Magnetization steps of spins 3/2 on a pentagonal trapezohedron

All 12 sites have spin s = 3/2. H = Σ J Sᵢ·Sⱼ over 20 bonds:
J = 1 on the path 1–2–…–10, 1–10, 1–11, 2–12, 3–11, 4–12, 5–11, 6–12, 7–11, 8–12, 9–11, 10–12
Bound the lowest energy E(S) of each total spin. With M the total Sᶻ, which M are provably the ground state's in H − hM?

Bounds on E(S) are rounded outwards (lower ones down, upper ones up), and the largest ε is rounded up. Gaps, steps and percentages come from the printed numbers.

The polarized state has E(18) = 20×2.25 = 45. A magnon Σ uᵢS⁻ᵢ lowers this by ε if εuᵢ = Σⱼ J sⱼ(uᵢ − uⱼ). Here Σⱼ J sⱼ is 4.5 on {1…10} and 7.5 on {11,12}, which leads to ε(ε − 9)(ε² − (15/2)ε + 45/4)²(ε² − (21/2)ε + 99/4)²(ε² − 15ε + 45) = 0. The largest ε is the top root of ε² − 15ε + 45, just under 10.8542. With each spin split into 2s spins 1/2, magnons are bosons whose hard cores and SᶻSᶻ repulsion (J > 0) only raise the energy, so E(18 − k) ≥ 45 − 10.8542k, and ε is the saturation field.

For S = 13, split H − (425/46)M into solvable pieces and their symmetry images, whose minima add up to a lower bound. S(A) sums the spins on the sites A, and a ⊗ b → c gives the sizes of two spins and of their sum. M′ is a piece's own M:
  (20/23) S₁·S₂ − (60/23)M′ is least at 3/2 ⊗ 3/2 → 2: (20/23)×(−3/4) − (60/23)×2 = −135/23; likewise S₁·S₁₀, S₂·S₃, S₃·S₄, S₄·S₅, S₅·S₆, S₆·S₇, S₇·S₈, S₈·S₉ and S₉·S₁₀
  (10/23) S₁₁·S(1,3) − (35/23)M′ is least at 3/2 ⊗ 3 → 5/2: (10/23)×(−7/2) − (35/23)×(5/2) = −245/46 [10 images]
  (3/46) S(1,3)·S(2,11) − (15/46)M′ is least at 3 ⊗ 3 → 4: (3/46)×(−2) − (15/46)×4 = −33/23 [10 images]
Bonds in several pieces get their full J: 20/23 + 2×3/46 = 1 on 1–2; 2×10/23 + 2×3/46 = 1 on 1–11 (and bonds equivalent by symmetry). The pieces' fields total 2×60/23 + 2×35/23 + 3×15/46 = 425/46 on 1…10; 5×35/23 + 5×15/46 = 425/46 on 11, 12. The sum is −10×135/23 − 10×245/46 − 10×33/23 = −2905/23, so at M = S, E(S) ≥ −2905/23 + (425/46)S.

A moment bound minimizes ⟨H⟩ requiring only ⟨O†O⟩ ≥ 0 for spin polynomials O of a given degree (at degree 3, scalars and vectors on connected sites), and that S² acts as S(S+1) in the moments used. From degree 2 it also uses two facts about a sector's lowest state: ⟨[H, Sᵢ·Sⱼ×Sₖ]⟩ = 0, and ⟨[O, [H, O]]⟩ ≥ 0 for O = Σ c Sᵢ·Sⱼ. At S = 13 the sizes are 8 (<0.1 s), 155 (0.1 s) and 883 (1 s) moments. Certified bounds on E(S), with the pieces retuned for each S:
S | multiplets | magnons ≥ | pieces ≥ | degree 1 ≥ | degree 2 ≥ | degree 3 ≥ | trial ≤
17 | 11 | 34.145 | 34.090 | 6.092 | 33.944 | 34.145 | 34.146
16 | 66 | 23.291 | 23.181 | −3.490 | 23.589 | 23.889 | 23.900
15 | 286 | 12.437 | 12.500 | −12.367 | 13.939 | 14.304 | 14.333
14 | 989 | 1.583 | 3.043 | −20.560 | 5.016 | 5.417 | 5.463
13 | 2871 | −9.271 | −6.196 | −28.097 | −3.152 | −2.743 | −2.678
12 | 7216 | −20.126 | −15.264 | −35.006 | −10.546 | −10.146 | −10.075
11 | 16,016 | −30.980 | −23.200 | −41.311 | −17.209 | −16.820 | −16.739
10 | 31,812 | −41.834 | −30.715 | −47.036 | −23.203 | −22.829 | −22.742
9 | 57,068 | −52.688 | −35.572 | −52.198 | −28.578 | −28.222 | −28.133
8 | 93,016 | −63.542 | −39.858 | −56.811 | −33.367 | −33.033 | −32.948
7 | 138,216 | −74.397 | −44.143 | −60.888 | −37.590 | −37.286 | −37.206
6 | 187,396 | −85.251 | −47.667 | −64.439 | −41.263 | −40.995 | −40.922
5 | 231,308 | −96.105 | −51.000 | −67.469 | −44.397 | −44.167 | −44.103
4 | 258,192 | −106.959 | −54.000 | −69.987 | −47.000 | −46.809 | −46.754
3 | 256,816 | −117.813 | −54.000 | −71.996 | −49.076 | −48.922 | −48.877
2 | 220,286 | −128.668 | −54.000 | −73.499 | −50.626 | −50.505 | −50.471
1 | 149,226 | −139.522 | −54.000 | −74.500 | −51.652 | −51.558 | −51.535
0 | 52,844 | −150.376 | −54.000 | −75.001 | −52.159 | −52.076 | −52.067

Relative to the spectrum's width, about 45 + 52.067 = 97.067, the worst gaps to the trial energies are 101% for magnons (at S = 0), 8.2% for pieces (at S = 10), 29% for degree 1 (at S = 17), 0.49% for degree 2 (at S = 13) and 0.092% for degree 3 (at S = 9).

M = S is lowest wherever its trial energy − hS is below the lower bound − hS′ of every other spin S′. That proves these steps below saturation:
  M = 0 between h = 0 and −51.558 + 52.067 = 0.509
  M = 1 between h = −51.535 + 52.076 = 0.541 and −50.505 + 51.535 = 1.03
  M = 2 between h = −50.471 + 51.558 = 1.087 and −48.922 + 50.471 = 1.549
  M = 3 between h = −48.877 + 50.505 = 1.628 and −46.809 + 48.877 = 2.068
  M = 4 between h = −46.754 + 48.922 = 2.168 and −44.167 + 46.754 = 2.587
  M = 5 between h = −44.103 + 46.809 = 2.706 and −40.995 + 44.103 = 3.108
  M = 6 between h = −40.922 + 44.167 = 3.245 and −37.286 + 40.922 = 3.636
  M = 7 between h = −37.206 + 40.995 = 3.789 and −33.033 + 37.206 = 4.173
  M = 8 between h = −32.948 + 37.286 = 4.338 and −28.222 + 32.948 = 4.726
  M = 9 between h = −28.133 + 33.033 = 4.9 and −22.829 + 28.133 = 5.304
  M = 10 between h = −22.742 + 28.222 = 5.48 and −16.82 + 22.742 = 5.922
  M = 11 between h = −16.739 + 22.829 = 6.09 and −10.146 + 16.739 = 6.593
  M = 12 between h = −10.075 + 16.82 = 6.745 and −2.743 + 10.075 = 7.332
  M = 13 between h = −2.678 + 10.146 = 7.468 and 5.417 + 2.678 = 8.095
  M = 14 between h = 5.463 + 2.743 = 8.206 and 14.304 − 5.463 = 8.841
  M = 15 between h = 14.333 − 5.417 = 8.916 and 23.889 − 14.333 = 9.556
  M = 16 between h = 23.9 − 14.304 = 9.596 and 34.145 − 23.9 = 10.245
  M = 17 between h = 34.146 − 23.889 = 10.257 and 45 − 34.146 = 10.854
The widest of these, at 8/9 of the full M, spans 6.0% of the saturation field. The graph is bipartite, so Lieb–Mattis gives S = 0 at h = 0 without any numerics.